Two-sided Dirac bounds for a quark with scalar confinement

In the continuum in three dimensions (ħ = c = 1, unit mass), the radial Dirac equations are G′ + κG/r = (1 + S + E − V)F and F′ − κF/r = (1 + S − E + V)G, with V = −0.8/√(r² + 1) and S = 0.4 ln(1 + r). Bound the lowest level above −1 for κ = −1, κ = −2 and κ = 1. Errors are relative to E.

Bounds are rounded outwards (lower ones down, upper ones up). Errors come from the printed numbers.

Eliminating F shows that Q = ∫[(G′ + κG/r)²/(1 + S + E − V) + (1 + S − E + V)G²] dr vanishes on an eigenfunction. Its denominator is positive for E > −1, as V ≤ S. Completing the square with any guess y(r) for −F/G gives Q ≥ ∫(1 + y²)(L − E)G² dr, where L = V + ((1 + S)(1 − y²) + y′ − 2κy/r)/(1 + y²). So E ≥ inf L. Since Q falls as E rises, any G with Q < 0 at a trial energy puts a level below it (Talman's minimax). Averages are taken in G². From a simple start, and with coefficients from convex optimization, each step adds the term that does best and can be rounded and proved in interval arithmetic, with near ties going to the shorter formula. A few of the others, picked by rank, are compared with it, using unrounded and uncertified optima. The tables give L at a few radii, the lower bound's error, and the time to round and prove it. Errors are measured from the middle of a validated node count's interval.

Take κ = −1.
1. With y = 0.3, L = V + (0.91(1 + S) + 0.6/r)/1.09 ≥ 1.04, tightest at r ≈ 1.2.
2. Adding r/√(4 + r²) removes 93% of the error. That gain would be 93% as large with e^(−r) and 54% with r/(5 + r). With y = 0.06 + 0.3895r/√(4 + r²), y′ + 2y/r = 0.12/r + 0.779(6 + r²)/(4 + r²)^(3/2) and L ≥ 1.1516, tightest at r ≈ 0.76 and 2.5.
3. Adding r e^(−5r) removes 69% of the error. That gain would be 94% as large with r/(1 + r) and 20% with r/(25 + r²). With y = 0.062 + 0.3783r/√(4 + r²) − 0.37r e^(−5r), y′ + 2y/r = 0.124/r + 0.7566(6 + r²)/(4 + r²)^(3/2) + 0.37(5r − 3)e^(−5r) and L ≥ 1.1572, tightest at r ≈ 0.93 and 2.1.
4. Adding r/(1 + r) removes 33% of the error. That gain would be 70% as large with 1/(2 + r) and 15% with e^(−5r). With y = 0.009 + 0.25r/√(4 + r²) − 0.12r e^(−5r) + 0.2162r/(1 + r), y′ + 2y/r = 0.018/r + 0.5(6 + r²)/(4 + r²)^(3/2) + 0.12(5r − 3)e^(−5r) + 0.2162(3 + 2r)/(1 + r)² and L ≥ 1.158, tightest at r ≈ 0.85 and 2.2.
A node count gives 1.159659 < E < 1.159660.
step | L(0.3) | L(0.85) | L(1.5) | L(2.4) | L(4) | error | time
1 | 1.99 | 1.08 | 1.06 | 1.17 | 1.32 | 10% | 20 ms
2 | 1.269 | 1.1523 | 1.1580 | 1.1517 | 1.1698 | 0.69% | 90 ms
3 | 1.1588 | 1.1574 | 1.1584 | 1.1579 | 1.1827 | 0.21% | 0.2 s
4 | 1.1637 | 1.1580 | 1.1592 | 1.1584 | 1.1765 | 0.14% | 0.4 s
G = r e^(−0.86r) has ⟨V + S⟩ ≈ −0.06732 and ⟨0.86²/(2.179 + S − V)⟩ ≈ 0.24620, whose sum is below 0.179, so E ≤ 1.179 (1.7%). G = r e^(−1.24√(r² + 2.25)) has ⟨V + S⟩ ≈ −0.0902535 and ⟨(1.24r/√(2.25 + r²))²/(2.15983 + S − V)⟩ ≈ 0.2500782, whose sum is below 0.15983, so E ≤ 1.15983 (0.015%). The Schrödinger equation gives about 1.260, rest mass included, which these bounds exclude even without the node count.

Take κ = −2.
1. With y = 0.3, L = V + (0.91(1 + S) + 1.2/r)/1.09 ≥ 1.392, tightest at r ≈ 2.2.
2. Adding 1/(2 + r) removes 96% of the error. That gain would be 98% as large with e^(−0.5r). With y = 0.484 − 0.88/(2 + r), y′ + 4y/r = 1.936/r − 0.88(8 + 3r)/(r(2 + r)²) and L ≥ 1.4386, tightest at r ≈ 1.7 and 4.2.
3. Adding r/√(1 + r²) removes 72% of the error. That gain would be 79% as large with r/(4 + r²). With y = 0.412 − 0.824/(2 + r) + 0.0623r/√(1 + r²), y′ + 4y/r = 1.648/r − 0.824(8 + 3r)/(r(2 + r)²) + 0.0623(5 + 4r²)/(1 + r²)^(3/2) and L ≥ 1.4401, tightest at r ≈ 1.5 and 3.3.
A node count gives 1.440674 < E < 1.440675.
step | L(0.8) | L(1.6) | L(2.5) | L(3.6) | L(5) | error | time
1 | 1.783 | 1.418 | 1.396 | 1.436 | 1.497 | 3.4% | 20 ms
2 | 1.4752 | 1.4388 | 1.4396 | 1.4389 | 1.4391 | 0.14% | 0.1 s
3 | 1.44722 | 1.44019 | 1.44038 | 1.44017 | 1.44259 | 0.040% | 0.2 s
G = r² e^(−0.92r) has ⟨V + S⟩ ≈ 0.190149 and ⟨0.92²/(2.4492 + S − V)⟩ ≈ 0.258989, whose sum is below 0.4492, so E ≤ 1.4492 (0.59%). G = r² e^(−1.21√(r² + 4)) has ⟨V + S⟩ ≈ 0.1791755 and ⟨(1.21r/√(4 + r²))²/(2.44084 + S − V)⟩ ≈ 0.2616597, whose sum is below 0.44084, so E ≤ 1.44084 (0.011%).

Take κ = 1.
1. With y = −0.94/r + 0.3, y′ − 2y/r = 2.82/r² − 0.6/r and L ≥ 1.391, tightest at r ≈ 0 and 2.2.
2. Adding 1/(2 + r) removes 99% of the error. That gain would be 97% as large with e^(−0.5r). With y = −0.907/r + 0.4925 − 0.9418/(2 + r), y′ − 2y/r = 2.721/r² − 0.985/r + 0.9418(4 + 3r)/(r(2 + r)²) and L ≥ 1.43875, tightest at r ≈ 1.1 and 2.8.
3. Adding r e^(−0.2r) removes 68% of the error. That gain would be 98% as large with e^(−0.1r). With y = −0.906/r + 0.5246 − 1.01515/(2 + r) − 0.010526r e^(−0.2r), y′ − 2y/r = 2.718/r² − 1.0492/r + 1.01515(4 + 3r)/(r(2 + r)²) + 0.0021052(5 + r)e^(−0.2r) and L ≥ 1.43898, tightest at r ≈ 0.97 and 2.0.
A node count gives 1.439087 < E < 1.439088.
step | L(0.6) | L(1.4) | L(2.4) | L(3.5) | L(5) | error | time
1 | 1.662 | 1.446 | 1.395 | 1.437 | 1.510 | 3.3% | 0.1 s
2 | 1.44050 | 1.43880 | 1.43880 | 1.43895 | 1.44135 | 0.023% | 0.3 s
3 | 1.44036 | 1.43901 | 1.43899 | 1.43899 | 1.43900 | 0.0075% | 0.5 s
G = r² e^(−0.93r) has ⟨V + S⟩ ≈ 0.184488 and ⟨(3/r − 0.93)²/(2.4473 + S − V)⟩ ≈ 0.262772, whose sum is below 0.4473, so E ≤ 1.4473 (0.57%). G = r² e^(−1.23√(r² + 4)) has ⟨V + S⟩ ≈ 0.1728200 and ⟨(3/r − 1.23r/√(4 + r²))²/(2.43925 + S − V)⟩ ≈ 0.2664261, whose sum is below 0.43925, so E ≤ 1.43925 (0.011%).

Without the node counts, the best bounds above put E(−2) − E(−1) between 0.2802 and 0.2829, and E(1) − E(−2) between −0.0019 and −0.0008, which fixes the sign of this spin–orbit splitting.